Model of an ion on its first red and second blue sidebands with a Stark term: bounds on ⟨a†a⟩

A doublet (σz = ±1, σ₊ = σ₋† = |↑⟩⟨↓|) couples to an untruncated oscillator a. In units of a's quantum,
H = a†a + 0.1σz − 0.5σz a†a + (aσ₊ + a†σ₋) + 0.2(a†²σ₊ + a²σ₋).
Enclose ⟨a†a⟩ in the lowest of the states that H connects to |0,↑⟩ (no quanta).

Bounds are rounded outwards (lower ones down, upper ones up), and pivots are rounded down. Widths come from the printed numbers.

a²σ₋ annihilates |0,↑⟩, and a†σ₋ and a†²σ₊ alternately generate |0,↑⟩, |1,↓⟩, |3,↑⟩, |4,↓⟩, |6,↑⟩, …. In this chain d(n) = ⟨n|H|n⟩ and β(n) = ⟨n−1|H|n⟩², counting sites from 0.
|3j,↑⟩: d(2j) = 3j + 0.1 − 0.5(3j) = 1.5j + 0.1, β(2j) = 0.04(3j)(3j−1).
|3j+1,↓⟩: d(2j+1) = (3j+1) − 0.1 + 0.5(3j+1) = 4.5j + 1.4, β(2j+1) = 3j+1.
Thus d = 0.1, 1.4, 1.6, 5.9, 3.1, 10.4, 4.6, 14.9, … and β = 0, 1, 0.24, 4, 1.2, 7, 2.88, 10, ….

The lowest state is a trial state for H + εa†a, whose lowest level therefore obeys E(ε) ≤ E(0) + ε⟨a†a⟩. So E(0) is needed from above, and E(±ε) from below. The state ψ = (200, −117, 40, −14, 5, −1) has Σψ² = 55511 and Σdψ² = 4000 + 19164.6 + 2560 + 1156.4 + 77.5 + 10.4 = 26968.9, and the links subtract 2(23400√1 + 4680√0.24 + 560√4 + 70√1.2 + 5√7) ≥ 53805.2, so ⟨H⟩ ≤ (26968.9 − 53805.2)/55511 ≤ −0.4834. Its own value of a†a, (13689 + 4800 + 784 + 150 + 7)/55511 ≈ 0.350, is no bound.

For ε = 0.05, d(2j) = 1.65j + 0.1 and d(2j+1) = 4.65j + 1.45. For any weight q > 0, a link can lower the energy by at most qψ(n)² + (β/q)ψ(n−1)², by a completed square. So H ≥ diag R, with R(n) = d(n) − q(n) − β(n+1)/q(n+1) and q(0) = 0. The weights q(2j) = 0.32(3j) and q(2j+1) = 1.25(3j+1) give
R(2j) = 1.65j + 0.1 − 0.32(3j) − 0.8 = 0.69j − 0.7,
R(2j+1) = 4.65j + 1.45 − 1.25(3j+1) − 0.125(3j+2) = 0.525j − 0.05.
Beyond site 5, R(n) ≥ R(6) = 1.37 ≥ x = −0.467, so there the pivots of H − x, eliminated inwards by p(n) = d(n) − x − β(n+1)/p(n+1), are at least q(n). From q(6) = 2.88, rounding down:
p(5): 11.217 − 2.88/2.88 → 10.217
p(4): 3.867 − 7/10.217 → 3.1818
p(3): 6.567 − 1.2/3.1818 → 6.1898
p(2): 2.217 − 4/6.1898 → 1.5707
p(1): 1.917 − 0.24/1.5707 → 1.7642
p(0): 0.567 − 1/1.7642 → 0.0001
All are positive, so E(0.05) ≥ −0.467.

For ε = −0.05, d(2j) = 1.35j + 0.1 and d(2j+1) = 4.35j + 1.35. The same q gives R(2j) = 0.39j − 0.7 and R(2j+1) = 0.225j − 0.15. Beyond site 5, R(n) ≥ R(6) = 0.47 ≥ x = −0.5022, and from q(6) = 2.88:
p(5): 10.5522 − 2.88/2.88 → 9.5522
p(4): 3.3022 − 7/9.5522 → 2.5693
p(3): 6.2022 − 1.2/2.5693 → 5.7351
p(2): 1.9522 − 4/5.7351 → 1.2547
p(1): 1.8522 − 0.24/1.2547 → 1.6609
p(0): 0.6022 − 1/1.6609 → 0.0001
So E(−0.05) ≥ −0.5022.

Hence ⟨a†a⟩ ≥ (−0.467 + 0.4834)/0.05 = 0.328 and ⟨a†a⟩ ≤ (−0.4834 + 0.5022)/0.05 = 0.376. With more digits in the energies, and ⟨a†a⟩ ≈ 0.350 as the scale:
last site kept | ε | lower | upper | width/⟨a†a⟩
2 | ±0.1 | 0.14 | 0.58 | 1.3
2 | ±0.01 | −1.42 | 2.13 | 10
2 | ±0.001 | −17.4 | 18.1 | 101
5 | ±0.1 | 0.318 | 0.399 | 0.23
5 | ±0.01 | 0.343 | 0.358 | 0.043
5 | ±0.001 | 0.319 | 0.382 | 0.18
10 | ±0.1 | 0.318 | 0.399 | 0.23
10 | ±0.01 | 0.3466 | 0.3543 | 0.022
10 | ±0.001 | 0.35000 | 0.35077 | 0.0022

The curvature −E″(0) ≈ 0.76 adds about 0.76|ε| to the width at small ε, while errors in the energies are divided by |ε|. From the row with last site 10 and ε = ±0.001, 0.35000 ≤ ⟨a†a⟩ ≤ 0.35077.